Γ₈⊗(e + t₂) Jahn–Teller model with anharmonicity: fourth level of a sector

An electronic quartet is coupled to five degenerate vibrations aᵢ through Hermitian 4×4 matrices with ΓᵢΓₖ + ΓₖΓᵢ = 2δᵢₖ. Their number of quanta, N = Σaᵢ†aᵢ, has no cut-off, and in units of one quantum
H = N + 0.05N(N − 1) + 0.8ΣᵢΓᵢ(aᵢ + aᵢ†).
Enclose the fourth-lowest eigenvalue E among the states that H connects to a state with no quanta.

Bounds are rounded outwards (lower ones down, upper ones up). Gaps come from the printed numbers.

With A = ΣΓᵢaᵢ, anticommutation gives AA† + A†A = 2N + 5. So repeated A† generates a chain from N = 0, along which A†A takes the values 0, 5, 2, 7, 4, …. In this chain d(n) = ⟨n|H|n⟩ and β(n) = ⟨n−1|H|n⟩², counting sites from 0.
d(2j) = 2j + 0.05(2j)(2j−1) = 0.2j² + 1.9j, β(2j) = 0.64(2j).
d(2j+1) = (2j+1) + 0.05(2j+1)(2j) = 0.2j² + 2.1j + 1, β(2j+1) = 0.64(2j+5).
Thus d = 0, 1, 2.1, 3.3, 4.6, 6, 7.5, 9.1, … and β = 0, 3.2, 1.28, 4.48, 2.56, 5.76, 3.84, 7.04, ….

For any weight q > 0, a link can lower the energy by at most qψ(n)² + (β/q)ψ(n−1)², by a completed square. So H ≥ diag R, with R(n) = d(n) − q(n) − β(n+1)/q(n+1) and q(0) = 0. For the tail, q(2j) = 0.4(2j) and q(2j+1) = 0.4(2j+5) give
R(2j) = 0.2j² + 1.9j − 0.4(2j) − 1.6 = 0.2j² + 1.1j − 1.6,
R(2j+1) = 0.2j² + 2.1j + 1 − 0.4(2j+5) − 1.6 = 0.2j² + 1.3j − 2.6.
Beyond site 9, R(n) ≥ R(10) = 8.9 ≥ x = 2.78, so there the pivots of H − x, eliminated inwards by p(n) = d(n) − x − β(n+1)/p(n+1), are at least q(n). From q(10) = 4, rounding down:
p(9): 9.82 − 6.4/4 → 8.22
p(8): 8.02 − 8.32/8.22 → 7.007
p(7): 6.32 − 5.12/7.007 → 5.589
p(6): 4.72 − 7.04/5.589 → 3.46
p(5): 3.22 − 3.84/3.46 → 2.11
p(4): 1.82 − 5.76/2.11 → −0.91
p(3): 0.52 + 2.56/0.91 → 3.333
p(2): −0.68 − 4.48/3.333 → −2.025
p(1): −1.78 + 1.28/2.025 → −1.148
p(0): −2.78 + 3.2/1.148 → 0.007
With three negative pivots, Sylvester's law of inertia allows at most three levels below x, so E ≥ 2.78.

Cutting the chain after site 9 can only raise each level (Ritz). At x = 2.782, rounding up:
p(9): 9.818 → 9.818
p(8): 8.018 − 8.32/9.818 → 7.171
p(7): 6.318 − 5.12/7.171 → 5.605
p(6): 4.718 − 7.04/5.605 → 3.462
p(5): 3.218 − 3.84/3.462 → 2.109
p(4): 1.818 − 5.76/2.109 → −0.913
p(3): 0.518 + 2.56/0.913 → 3.322
p(2): −0.682 − 4.48/3.322 → −2.03
p(1): −1.782 + 1.28/2.03 → −1.151
p(0): −2.782 + 3.2/1.151 → −0.001
Four are negative, so E < 2.782.

Likewise, with more digits and enough sites to converge, for levels 1 to 5:
level | uncoupled | lower | upper
1 | 0 | −1.5509 | −1.5508
2 | 1 | 0.1564 | 0.1565
3 | 2.1 | 2.0078 | 2.0079
4 | 3.3 | 2.7813 | 2.7814
5 | 4.6 | 4.5322 | 4.5323
Levels 3 and 4 stay at least 0.773 apart.

Levels 3 to 5 have the mean spacing D ≈ 1.26. Each row is a separate certificate, whose pivots keep more digits than the worked ones.
last site kept | lower (pivots) | upper (chain cut there) | gap/D | time
3 | 0.80 (tail) | 5.05 | 3.4 | 4 ms
4 | 0.80 (tail) | 3.86 | 2.4 | 4 ms
6 | 2.760 | 2.835 | 0.060 | 3 ms
8 | 2.7804 | 2.7824 | 0.0016 | 3 ms
10 | 2.781388 | 2.781399 | 8.7e-6 | 3 ms
12 | 2.781394145 | 2.781394165 | 1.6e-8 | 3 ms
(tail): set by the least R further out.

The uncertified eigenvector's largest weights are 34% on site 1, 17% on site 5 and 14% on site 0, with ⟨N⟩ ≈ 2.49.